A random-field ferromagnet on the kagome lattice, repeating every 18 sites

The infinite kagome lattice consists of the integer points (x, y) with x and y not both even, with metric R² = x² + xy + y². Spins σ = ±1 have H = −Σ J σσ′ − Σ η σ, with bonds on the pairs at R² = 1. The couplings have periods (6,0) and (0,4). A cell's sites are a (1,0), b (3,0), c (5,0), d (0,1), e (1,1), f (2,1), g (3,1), h (4,1), i (5,1), j (1,2), k (3,2), l (5,2), m (0,3), n (1,3), o (2,3), p (3,3), q (4,3), r (5,3). Two letters name a bond, which may cross into the next cell. Unless listed, J = 1 and η = 0.

Sample 1: η = −1 on f, g, r; η = 1 on c; η = −2 on m, p; η = 2 on i; η = −3 on k, o; η = 3 on b, e, l.
Sample 2: η = −1 on b, e, j, o; η = 1 on d; η = 3 on c, i; η = −4 on f, k; η = 4 on g, r.
Sample 3: η = −1 on a, e, k, o; η = 1 on q; η = −2 on b, f; η = −3 on i; η = 3 on r; η = −4 on d, l; η = 4 on c, n.
Sample 4: η = −1 on a, e; η = 1 on o; η = −2 on h; η = 2 on k; η = −3 on b; η = 3 on i; η = −4 on l; η = 4 on m, q, r.

Bound each sample's ground-state energy per cell, E₀, over all configurations of the infinite lattice.

Per cell, E = −S + 2W, where S is the sum of the strengths |J| and |η|, and W is that sum over the broken (positive) terms. A path of bonds between opposite fields, written [a…b], must break a bond or an end's field. If such paths are weighted so that those through each term add to at most its strength, their total weight is at most W. Those tried here repeat no letter and have at most 6 terms.

Sample 1 has S = 61. Its shortest candidates have 3 terms ([bf], [bg], [bp], [cm], [cr], [ef], [lr]), and the best weights give W ≥ 5. Breaking bg, bp, cm, f, r in every cell (a single letter is a field) would pay for these, but gives [bfg] no break. Allowing up to 4, 5 terms (30, 99 candidates) gives 10, 11.
The certificate puts weight 1 on [bf], [bg], [bp], [cm], [lr], [ejm], [ihk], [lqp], [eano], [efgk], [idao]. So E₀ ≥ −61 + 2·11 = −39.
Setting σ = −1 only on k, o, p breaks ao, bp, gk, hk, no, pq, f, g, m, r, so W = 11 and E₀ = −39. The shortest paths proved 45% of W. A ground state can break terms with spare strength only at zero density, and here these are bq, ch, ci, cr, de, dl, fj, gh, il, jn, ko, kp, mn, mr, op, qr, k, l, o.

Sample 2 has S = 63. Its shortest candidates have 3 terms ([bg], [de], [fg], [gk]), and the best weights give W ≥ 4. Breaking bg, de, fg, gk in every cell would pay for these, but gives [bqr] no break. Allowing up to 4, 5 terms (20, 76 candidates) gives 8, 10.
The certificate puts weight 1 on [fg], [gk], [dae], [fbg], [ihk], [jmr], [bqlr], [cmno], [fedi], [kpqr]. So E₀ ≥ −63 + 2·10 = −43.
Setting σ = +1 only on c, d, g, h, i, l, q, r breaks ad, bg, bq, cm, de, fg, gk, hk, mr, pq, so W = 10 and E₀ = −43. The shortest paths proved 40% of W. Strength is spare on an, ao, bp, ch, ci, cr, dl, ej, fj, gh, il, jn, ko, op, c, f, g, i, k, r.

Sample 3 has S = 67. Its shortest candidates have 3 terms ([an], [bq], [ci], [lq], [lr], [no]), and the best weights give W ≥ 5. Breaking an, ci, lr, no, q in every cell would pay for these, but gives [bqr] no break. Allowing up to 4, 5 terms (30, 105 candidates) gives 8, 9.
The certificate puts weight 1 on [an], [ci], [lq], [lr], [no], [bqr], [chi], [fjn], [cmje]. So E₀ ≥ −67 + 2·9 = −49.
Setting σ = +1 only on c, j, m, n, r breaks an, ch, ci, ej, fj, lr, no, qr, q, so W = 9 and E₀ = −49. The shortest paths proved 56% of W.

Sample 4 has S = 65. Its shortest candidates have 3 terms ([ao], [bq], [hi], [hk], [il], [lq], [lr]), and the best weights give W ≥ 7. Breaking ao, bq, hi, hk, il, lq, lr in every cell would pay for these, but gives [adi] no break. Allowing up to 4 terms (28 candidates) gives 11.
The certificate puts weight 1 on [ao], [bq], [hi], [hk], [il], [lq], [lr], [bgk], [bpq], [ejm], [idl]. So E₀ ≥ −65 + 2·11 = −43.
Setting σ = +1 on the whole cell breaks a, b, e, h, l, so W = 11 and E₀ = −43. The shortest paths proved 64% of W. Strength is spare on ad, ae, an, bf, ch, ci, cm, cr, de, ef, fg, fj, gh, jn, ko, kp, mn, mr, no, op, qr, m, q, r.

All this took 2 s.